Two-dimensional He⁺, 1 bohr off the centre of a cavity of radius 2, odd in x: a lower bound from the local energy, built term by term

An electron moves in the xz plane at distance a from a nucleus A of charge 2, fixed on the z axis at z = −0.5. Its distance from the point B on that axis at z = 0.5 is b, and a hard wall confines it to b ≤ 2. E is the lowest level that is odd in x. In atomic units
  H = −∇²/2 + V, with V = −2/a.
A large variational calculation gives E ≈ −0.09765 (computed). The task is to prove a lower bound without a basis set.

The configurations are |a − b| ≤ 1 ≤ a + b with b ≤ 2. Let c = (a² + b² − 1)/(2ab), the cosine of the angle between the directions to A and B. The lowest state is unique and has no nodes beyond those that its symmetry forces, so it is χ times a function of a and b, where χ = x. As ∇²χ = 0, ∇²(χf) = χΔf, where Δf = ∇²f + 2∇χ·∇f/χ. Then
  |∇a|² = 1, |∇b|² = 1, ∇a·∇b = c, Δa = 3/a, Δb = 3/b.

The local energy of φ = χ exp(−S) is
  W = Hφ/φ = V + ΔS/2 − |∇S|²/2.
For any state ψ of this form, integration by parts gives ⟨ψ|H − W|ψ⟩ = ∫|∇ψ − ψ∇φ/φ|²/2 ≥ 0, so E ≥ inf W (Barta's inequality). Here S must be finite inside the region. It may have cusps, but no kink across a line, which would add a delta function to W. W is concave in the coefficients of S, so optimizing them is a convex problem with one constraint for each configuration, and only a few constraints are active. Adding a multiple of f to S changes W at the rate Δf/2 − ∇S·∇f. It can raise the best bound by at most its coefficient times the sum of these rates, weighted by the active constraints' Lagrange multipliers. Limits are for ε → 0⁺. Where W diverges, the constraint is that its leading coefficient is not negative, and the rates are those of that coefficient. The rates use the printed coefficients. Multipliers and optimized values are only computed. The multipliers add up to 1, apart from those where W diverges, and negligible ones are left out. “Proved” means that W ≥ the bound, with its denominators cleared, was verified rigorously for all configurations by Bernstein subdivision. Proved bounds are rounded down, and the gaps and their percentages come from the bounds and E as printed.

Start with S = αa + β ln(4 − b²), for which
  W = (3α − 4)/(2a) − α²/2 − 4β/(4 − b²) + 2αβbc/(4 − b²) − 2(β² + β)b²/(4 − b²)².
With β = −0.6 and α = 1.34, E ≥ −0.61 is proved, which leaves a gap of 0.51 to the computed E.
At the optimum, the active constraints are:
  (1) a = 2.33, b = 1.33 (on the axis, on the side of B): multiplier 1
  (2) a = ε, b = 1 (at A): εW → 3α/2 − 2, multiplier 0.97
Constraint (1) lies on a = 1 + b, where
  W = (3α − 4)/(2(1 + b)) − 4β/(4 − b²) − 2βb²/(4 − b²)² − (α − 2βb/(4 − b²))²/2.

Each new term comes from a scan of simple ones, with constants sized from the variational wave function. Every candidate in turn is added, with all the coefficients roughly optimized, and one is picked by how much of the gap it closes, with a penalty for a long Δf. The other candidates shown are sampled afterwards, favouring those that gain, but leaving out any that beat it or nearly tie. Pairs of the candidates shown are tried too, though some may be skipped. A pair is kept only if it looks clearly better than those tried that include the term picked and have no tiny coefficient. The search also tries dropping a term that it added earlier, or changing any constant in it. These tries are reported only when they are adopted.

Round 1. About 35 candidates are tried for a term γf, including these:
  f = b⁴/(0.3 + a), Δf = 24b²/(0.3 + a) − 3b⁴/(a(0.3 + a)²) − 8b³c/(0.3 + a)² + 2b⁴/(0.3 + a)³.
  f = b³, Δf = 15b.
  f = b, Δf = 3/b. It makes εW → 3γ/2 at a = 1 + ε, b = ε, so γ ≥ 0.
  f = (a² − b²)², Δf = 8.
  f = ab², Δf = 8a + 3b²/a + 4bc.
  f = b², Δf = 8.
With all the coefficients optimized again:
  f | rates at (1), (2) | weighted sum | best γ | bound
  b⁴/(0.3 + a) | 0.17, −17 | −16 | −0.018 | −0.47
  b³ | −0.93, 0 | −0.93 | −0.050 | −0.56
  b | −0.93, 0 | −0.93 | no gain (meaning under about 1% of what is left to gain)
  (a² − b²)² | −26, 0 | −26 | −0.021 | −0.39
  ab² | −3.3, 1.5 | −1.8 | no gain
  b² | −1.5, 0 | −1.5 | −0.098 | −0.46
Keep (a² − b²)², so that S = αa + β ln(4 − b²) + γ(a² − b²)².
With γ = −0.02, β = −0.8 and α = 1.34, E ≥ −0.4 is proved, which leaves a gap of 0.30.
At the optimum, the active constraints are:
  (1) a = 1.68, b = 1.39 (on the side of B): multiplier 0.8
  (2) a = 0.21, b = 1.21 (on the axis, on the side of A): multiplier 0.2
Constraint (2) lies on a = b − 1, where
  W = 4γ(b − 1)² − 8γb(b − 1) + 4γb² − 4β/(4 − b²) − 2βb²/(4 − b²)² + (3α − 4)/(2(b − 1)) − (α − 4γ(2b − 1)(b − 1) + 4γb(2b − 1) − 2βb/(4 − b²))²/2.

Round 2. About 35 candidates are tried for a term δf, including these:
  f = b. It makes εW → 3δ/2 at a = 1 + ε, b = ε, so δ ≥ 0.
  f = a², Δf = 8.
  f = b².
  f = b⁴, Δf = 24b².
With all the coefficients optimized again:
  f | rates at (1), (2) | weighted sum | best δ | bound
  b | −1.1, −0.75 | −1.0 | no gain
  a² | −3.3, 3.2 | −2 | −0.10 | −0.306
  b² | −2.0, −0.82 | −1.8 | −0.077 | −0.274
  b⁴ | 0.030, 3.5 | 0.72 | 0.012 | −0.384
Keep b², so that S = αa + β ln(4 − b²) + γ(a² − b²)² + δb².
With δ = −0.08, γ = −0.02, β = −1 and α = 1.35, E ≥ −0.281 is proved, which leaves a gap of 0.18.
At the optimum, the active constraints are:
  (1) a = 1.52, b = 1.15 (on the side of B): multiplier 0.88
  (2) a = 0.19, b = 1.19 (on the axis, on the side of A): multiplier 0.12
  (3) a = 1, b = 2 − ε (at the wall, on the axis, on the side of A): ε²W → −β²/2 − β/2, multiplier 0.75

Round 3. About 30 candidates are tried for a term ηf, including these:
  f = b. It makes εW → 3η/2 at a = 1 + ε, b = ε, so η ≥ 0.
  f = ab².
  f = a²/(3 + a²), Δf = 72/(3 + a²)³.
  f = a/(14 − b²), Δf = 3/(a(14 − b²)) + 8a/(14 − b²)² + 4bc/(14 − b²)² + 8ab²/(14 − b²)³.
  f = b⁴.
  f = a(a² − b²), Δf = 7a − 3b²/a − 4bc.
With all the coefficients optimized again:
  f | rates at (1), (2), (3) | weighted sum | best η | bound
  b | −0.39, −0.71, 0 | −0.43 | no gain
  ab² | 0.81, 11, 0 | 2.0 | 0.022 | −0.239
  a²/(3 + a²) | −0.34, 1.0, 0 | −0.18 | −0.57 | −0.224
  a/(14 − b²) | −0.049, 0.49, 0 | 0.016 | 2.7 | −0.245
  b⁴ | 5.6, 3.7, 0 | 5.4 | 0.0064 | −0.248
  a(a² − b²) | −1.9, −9.4, 0 | −2.8 | −0.043 | −0.209
Keep a(a² − b²), so that S = αa + β ln(4 − b²) + γ(a² − b²)² + δb² + ηa(a² − b²).
With η = −0.04, δ = −0.07, γ = −0.02, β = −1 and α = 1.3, E ≥ −0.214 is proved, which leaves a gap of 0.12.
At the optimum, the active constraints are:
  (1) a = 1.2, b = 1.08 (on the side of B): multiplier 0.85
  (2) a = 0.53, b = 1.53 (on the axis, on the side of A): multiplier 0.15
  (3) a = 1, b = 2 − ε (at the wall, on the axis, on the side of A): ε²W → −β²/2 − β/2, multiplier 0.64
  (4) a = ε, b = 1 (at A): εW → 3α/2 − 3η/2 − 2, multiplier 0.2

Round 4. About 30 candidates are tried for a term ζf, including these:
  f = ln(7 − b²), Δf = −8/(7 − b²) − 4b²/(7 − b²)².
  f = ln(0.3 + a), Δf = 3/(a(0.3 + a)) − 1/(0.3 + a)².
  f = ln(4 + a² − b²), Δf = −4/(4 + a² − b²)².
  f = a³, Δf = 15a.
With all the coefficients optimized again:
  f | rates at (1), (2), (3), (4) | weighted sum | best ζ | bound
  ln(7 − b²) | −0.22, 0.82, 0, 0 | −0.064 | −0.41 | −0.203
  ln(0.3 + a) | −0.46, −0.80, 0, 5 | 0.49 | no gain
  ln(4 + a² − b²) | −0.28, 2.4, 0, 0 | 0.12 | 0.17 | −0.194
  a³ | 2.1, 1.5, 0, 0 | 2.0 | 0.021 | −0.176
Keep a³, so that S = αa + β ln(4 − b²) + γ(a² − b²)² + δb² + ηa(a² − b²) + ζa³.
With ζ = 0.02, η = −0.05, δ = −0.09, γ = −0.016, β = −0.989 and α = 1.284, E ≥ −0.179 is proved, which leaves a gap of 0.081.

In all, S = 1.284a − 0.989 ln(4 − b²) − 0.016(a² − b²)² − 0.09b² − 0.05a(a² − b²) + 0.02a³
gives E ≥ −0.179. The gap is 16% of the first one. Optimized, all the terms give −0.176, and leaving out one that was added earlier would give:
  without (a² − b²)²: −0.260
  without b²: −0.32
  without a(a² − b²): −0.271